A particle in a convex quadrilateral

The vertices are A(0, 0), B(2, 0), C(1, 2) and D(0, 1). Bound the lowest eigenvalue λ of the continuum −∇² with hard walls.

Bounds are rounded outwards (lower ones down, upper ones up), and mean energies are rounded up. Gaps and errors come from the printed bounds.

Each side has a linear function d that vanishes on it, and a point's distance from it is d/|∇d|.

side | function | length | value at (3/4, 3/4) | length/distance
AB | d₁ = y | 2 | 3/4 | 8/3
BC | d₂ = 4 − 2x − y | √5 | 7/4 | 20/7
CD | d₃ = x + 1 − y | √2 | 1 | 2
DA | d₄ = x | 1 | 3/4 | 4/3

The area is S = 2.5, the perimeter P = 6.6503, and the last column adds up to Q = 8.8571. As 3d₁ + d₂ + 2d₃ = 6, the inradius is R ≤ 6/(3 + √5 + 2√2) ≤ 0.7441. With j = 2.4048255… the first zero of J₀, the classical inequalities for convex regions give:

name | inequality | bound
Hersch | λ ≥ (π/2R)² | 4.456
Makai | λ ≥ (πP/4S)² | 4.364
Faber–Krahn | λ ≥ πj²/S | 7.267
Pólya–Szegő | λ ≤ j²Q/2S | 10.25
Pólya | λ ≤ (πP/2S)² | 17.46

Next, |∇ψ|² = (1/2)(∂yψ)² + (1/3)(∂xψ − ∂yψ)² + (1/6)(2∂xψ + ∂yψ)². The longest chords in these directions are 2×(0, 1) (between C and (1, 0)), (3/2)×(1, −1) (between B and (1/2, 3/2)) and (4/5)×(2, 1) (between A and (8/5, 4/5)). On a chord t×v, the squared derivative along v costs at least π²/t², so λ ≥ π²(1/8 + 4/27 + 25/96) ≥ 5.266.

Barta's bound is the infimum of −∇²φ/φ for a positive φ. With φ = d₁ d₂ d₃^0.7 d₄^0.4 that ratio is

0.42/d₃² + 0.24/d₄² + 2/(d₁d₂) + 1.4/(d₁d₃) + 1.4/(d₂d₃) + 1.6/(d₂d₄) − 0.56/(d₃d₄).

Exact Bernstein coefficients on 16 triangles show it to be at least 5.48. At (0.8, 0.7), where d = (0.7, 1.7, 1.1, 0.8), it is 5.510. This bound is below Faber–Krahn's.

Crouzeix–Raviart elements prove λ₂ ≥ 19.6, so Temple's bound is mean − variance/(19.6 − mean). The trial states are d₁d₂d₃d₄ times a polynomial. The mean energy and variance below belong to the polynomial that is best for Temple, and Rayleigh's upper bound has its own.

degree | terms | mean | variance | Temple | Rayleigh | gap/Rayleigh | time
0 | 1 | 9.901 | 59.85 | 3.730 | 9.901 | 62% | 5 ms
1 | 3 | 8.615 | 14.26 | 7.316 | 8.598 | 15% | 6 ms
2 | 6 | 8.8111 | 8.59 | 8.014 | 8.424 | 4.9% | 8 ms
4 | 15 | 10.164 | 17.95 | 8.261 | 8.381 | 1.4% | 10 ms
6 | 28 | 10.343 | 19.01 | 8.289 | 8.371 | 0.98% | 20 ms
8 | 45 | 10.135 | 17.4 | 8.296 | 8.3673 | 0.85% | 40 ms

Lehmann–Goerisch with 356 quintic finite-element functions gives 8.365076 ≤ λ ≤ 8.365088. Measured from the latter, Temple's error at degree 8 is about 31 times Rayleigh's. At D, with 135.0°, ψ grows as r^1.33, but these polynomials as r².